Certifying the spin gap of a C₂₀H₁₆ hydrocarbon with three hexagons in the Hubbard model

The molecule is C₂₀H₁₆, with the SMILES C(=Cc1cccc(-c2ccccc2)c1)c1ccccc1. Its 20 carbons, numbered in that order, have one π orbital each, and the 22 bonds are 1–2–…–13, 15–16–17–18–19–20, 1–15, 3–14, 7–14, 8–13 and 15–20. The Hamiltonian is H = −t Σ hᵢⱼ + U Σ nᵢ↑nᵢ↓, where hᵢⱼ = Σσ (c†ᵢσ cⱼσ + h.c.) hops along a bond. Here t = 1 and U = 1.5, so energies are in units of t.

For 20 π electrons in this finite lattice model, E(M) is the lowest energy with Sᶻ = M, that is, with total spin at least M. Is the ground state a singlet, and by what margin?

Bounds are rounded outwards (lower ones down, upper ones up). Gaps and percentages come from the rounded numbers.

The Hückel levels are ±2.324, ±2.152, ±1.966, ±1.547, ±1.297, ±1.121, ±1 (twice), ±0.723 and ±0.500, so 20 free electrons close a shell below a gap of 1.000. Atoms 1, 3, 5, 7, 9, 11, 13, 16, 18 and 20 form one sublattice, against 10 in the other, so Lieb's theorem gives S = 0, but not the size of the gap.

Free electrons have −27.26 at M = 0 and −26.26 at M = 1. With the interaction, matrix-product states of bond dimension 200 give E(0) ≤ −20.509 and E(1) ≤ −19.688.

The trial states suggest Δ = E(1) − E(0) ≈ 0.821, but a positive lower bound on Δ needs a lower bound on E(1) above −20.509. We minimize ⟨H⟩ over moments for which ⟨A†B⟩ is a positive semidefinite matrix, and verify the dual solution in interval arithmetic. The sector enters as ⟨A†Z⟩ = 0 for Z = Σnᵢ − 20 and, for M = 1, the total Sᶻ − 1. Moments are averaged over particle–hole conjugation and the four permutations of the atoms that preserve H. Rung 0 draws A and B from 1, cᵢσ, nᵢ, nᵢ↑nᵢ↓, cᵢ↑cᵢ↓ and the spins Sᵢ, and each later rung adds a family, all together with adjoints, spin-rotated images and i ↔ j.

rung | added | moments | seconds | E(0) ≥ | E(1) ≥ | Δ ≥ | Δ ≤
0 | – | 586 and 1036 | 1.1 | −27.260 | −26.260 | −5.751 | 7.572
1 | nᵢ↓cᵢ↑ on the 20 atoms | 768 and 1410 | 2.4 | −20.979 | −20.432 | 0.077 | 1.291
2 | Sᶻᵢcⱼ↑ + S⁻ᵢcⱼ↓ on the 22 bonds | 1480 and 2898 | 14 | −20.728 | −20.040 | 0.469 | 1.040

Rung 1 is the first to prove Δ > 0, and the last bracket is 70% as wide as the expected gap. So the ground state is a singlet, and these bounds put every other spin at least 0.469 higher. The differences of each rung's two lower bounds, 0.547 and 0.688 from rung 1 on, are only estimates. At rung 1, a rotation-invariant mixture with only ⟨S²⟩ ≥ 2 has 768 moments and gives E(1) ≥ −20.979, a loss of 0.547.

Some uncertified moments at rung 2, beside the symmetry-averaged trial states', are:

moment | M = 0, optimum | M = 0, trial | M = 1, optimum | M = 1, trial
⟨Sᶻ₁⟩ | 0.000 | 0.000 | 0.166 | 0.226
⟨Sᶻ₂⟩ | 0.000 | 0.000 | 0.163 | 0.220
⟨Sᶻ₃⟩ | 0.000 | 0.000 | 0.029 | 0.020
⟨Sᶻ₄⟩ | 0.000 | 0.000 | 0.098 | 0.102
⟨Sᶻ₅⟩ | 0.000 | 0.000 | −0.003 | −0.022
⟨Sᶻ₆⟩ | 0.000 | 0.000 | 0.108 | 0.118
⟨Sᶻ₇⟩ | 0.000 | 0.000 | 0.014 | −0.012
⟨Sᶻ₈⟩ | 0.000 | 0.000 | 0.018 | 0.003
⟨h₁₂⟩ | 1.523 | 1.582 | 0.977 | 0.754
⟨h₁,₁₅⟩ | 0.873 | 0.825 | 1.113 | 1.181
⟨h₂₃⟩ | 0.871 | 0.824 | 1.119 | 1.189
⟨h₃₄⟩ | 1.146 | 1.170 | 0.962 | 0.950
⟨h₃,₁₄⟩ | 1.176 | 1.196 | 1.046 | 0.999
⟨h₄₅⟩ | 1.304 | 1.308 | 1.322 | 1.368
⟨h₅₆⟩ | 1.288 | 1.295 | 1.234 | 1.216
⟨h₆₇⟩ | 1.172 | 1.193 | 1.054 | 1.090

For other values of U the first rungs give these lower bounds on Δ.

U | E(0) ≤ | E(1) ≤ | difference | rung 1 | rung 2
1 | −22.591 | −21.708 | 0.883 | 0.461 | 0.678
2 | −18.598 | −17.844 | 0.754 | −0.309 | 0.247
4 | −12.701 | −12.218 | 0.483 | −1.501 | −0.560
8 | −7.127 | −6.911 | 0.216 | −1.884 | −0.901
16 | −3.694 | −3.590 | 0.104 | −1.248 | −0.595